Exactly solvable pieces for the spin-5/2 Heisenberg model on the bilayer triangular lattice, J = (1, −1)

Spins 5/2 sit on the infinite bilayer triangular lattice. Its 2D cell has two sites (A1, A2), and A1(1,0) is A1 shifted by (1,0) cells. Each cell's seven bonds form two symmetry classes:
class 1, J₁ = 1: A1–A1(1,0), A1–A1(0,1), A1–A1(1,−1), A2–A2(1,0), A2–A2(0,1), A2–A2(1,−1) (in a layer, making separate nets)
class 2, J₂ = −1: A1–A2 (rungs, making dimers)
H = Σ J Sᵢ·Sⱼ counts each bond once, with ħ = 1. Bound the ground-state energy per site, e.

Decimal bounds are rounded outwards (lower ones down, upper ones up). Gaps and percentages come from the printed numbers.

Let cₖ be the mean of ⟨S·S⟩ over class k. The classes have 3 and 1/2 bonds per site, so e = 3c₁ − (1/2)c₂. An operator inequality on a small piece, averaged over its symmetry copies, constrains c₁ and c₂ in any state. Minimizing e under such constraints gives a lower bound. A piece's sites are numbered as listed, and a sum of spins shares its letter with its quantum number.

Single bonds allow −35/4 ≤ c₁, c₂ ≤ 25/4, so e ≥ −235/8, with the optimum c = (−35/4, 25/4).

Stars.
(a) On the six-arm star {A1, A1(1,0), A1(−1,0), A1(0,1), A1(0,−1), A1(1,−1), A1(−1,1)}, K = S₂+…+S₇ and T = S₁+K give S₁·K = (1/2)T(T+1) − (1/2)K(K+1) − 35/8, with minimum −40 at (K, T) = (15, 25/2) (next −75/2 at (14, 23/2), then −35 at (13, 21/2)). Its six bonds of class 1 give 6c₁ ≥ −40, which the last optimum's −105/2 violates.
By c₂ ≤ 25/4 and (a), e = (1/2)(−c₂) + (1/2)(6c₁) ≥ −25/8 − 20 = −185/8, now at c = (−20/3, 25/4).

Simplices.
(b) On the triangle {A1, A1(1,0), A1(0,1)}, T = S₁+S₂+S₃ gives S₁·S₂ + S₁·S₃ + S₂·S₃ = (1/2)T(T+1) − 105/8, with minimum −51/4 at T = 1/2 (next −45/4 at 3/2, then −35/4 at 5/2). Its three bonds of class 1 give 3c₁ ≥ −51/4, which the last optimum's −20 violates.
By c₂ ≤ 25/4 and (b), e = (1/2)(−c₂) + (3c₁) ≥ −25/8 − 51/4 = −127/8, now at c = (−17/4, 25/4).

Complete multipartite pieces.
(c) On the square {A1, A1(1,0), A1(0,1), A1(1,−1)} (opposite corners first), K = S₁+S₂, L = S₃+S₄ and T = K+L give K·L = (1/2)T(T+1) − (1/2)L(L+1) − (1/2)K(K+1), with minimum −30 at (K, L, T) = (5, 5, 0) (next −29 at (5, 5, 1)). Its four bonds of class 1 give 4c₁ ≥ −30, which the last optimum's −17 satisfies.
They gain nothing, as c = (−17/4, 25/4) still satisfies both inequalities kept for these pieces. The other is 2c₁ + 2c₂ ≥ −30, from equal weights on the square {A1, A2(1,0), A2, A1(1,0)} (opposite corners first).

Pieces with weighted inner bonds.
(d) On the three-triangle windmill {A1, A1(1,0), A1(0,1), A1(−1,0), A1(−1,1), A1(0,−1), A1(1,−1)}, K = S₂+S₃, L = S₄+S₅, M = S₆+S₇, N = K+L+M and T = S₁+N give 6S₁·N + 5S₆·S₇ + 5S₄·S₅ + 5S₂·S₃ = 3T(T+1) − 3N(N+1) + (5/2)M(M+1) + (5/2)L(L+1) + (5/2)K(K+1) − 315/2, with minimum −765/4 at (K, L, M, N, T) = (2, 2, 2, 6, 7/2), (2, 2, 3, 7, 9/2), (2, 3, 3, 8, 11/2) and (3, 3, 3, 9, 13/2) (next −745/4), up to swapping like groups of sites. Its nine bonds of class 1, counted with their weights, give 51c₁ ≥ −765/4, which the last optimum's −867/4 violates.
By c₂ ≤ 25/4 and (d), e = (1/2)(−c₂) + (1/17)(51c₁) ≥ −25/8 − 45/4 = −115/8, now at c = (−15/4, 25/4).

Trial states give upper bounds.
Point the spins in a plane, with A1 at 0°, A2 at 0°, and turn them by 120° and 240° per cell along the two axes. Then c₁ = (25/4)cos 120° and c₂ = (25/4)cos 0°, so e ≤ −25/2 = −12.5.
Put the whole cell up, reversing with each step along the second axis. Then 4 of 6 and 0 of 1 bonds are antiparallel, so c = (−25/12, 25/4) and e ≤ −75/8 = −9.375.
On each antiparallel bond, with i up and j down, now apply exp(−2iθ SˣᵢSʸⱼ), and write s = sin θ, u = cos θ. These gates commute, and a partner of spin S shortens a site's mean spin by u^(2S). Summing 2S over a site's partners gives m = 20. With g = uᵐ⁻¹, a gated bond's ⟨S·S⟩ is multiplied by gᵢgⱼ + s(gᵢ + gⱼ), and any other's by u^(2S) for each partner that its ends don't share:
  c₁ = (25/12)u²⁰ − (25/6)u³⁸ − (25/3)su¹⁹
  c₂ = (25/4)u⁴⁰
At s = 0.05, c ≈ (−2.34818, 5.94481) and e ≤ −10.0169.

Each row keeps the pieces above it, except in the last column. Gaps run from the exact fractions above to the −25/2 of the coplanar state, relative to its magnitude.
pieces added | inequalities kept for these pieces (the strongest for each left side) | e ≥ | gap | e ≥ from these and single bonds
single bonds | 4 | −29.3750 | 135% | −29.3750
stars | 5 | −23.1250 | 85% | −23.1250
simplices | 1 | −15.8750 | 27% | −15.8750
complete multipartite pieces | 2 | −15.8750 | 27% | −25.6250
pieces with weighted inner bonds | 42 | −14.3750 | 15% | −14.3750
The last column also rests on:
  for complete multipartite pieces, e = (1/2)(−c₂) + (3/4)(4c₁) ≥ −25/8 − 45/2 = −205/8
Of the inequalities kept in all rows together, 45 aren't printed above, as no bound in the table needs them.

So −14.3750 ≤ e ≤ −12.5000. The coplanar state, with c = (−25/8, 25/4), leaves slack 0 in c₂ ≤ 25/4 and 255/8 in (d). Multiplied by 1/2 and 1/17, that is 0% and 100% of the gap of 15/8. With e ≤ −25/2, single bonds and the lettered inequalities force −3.750 ≤ c₁ ≤ −3.125; c₂ ≥ 2.500.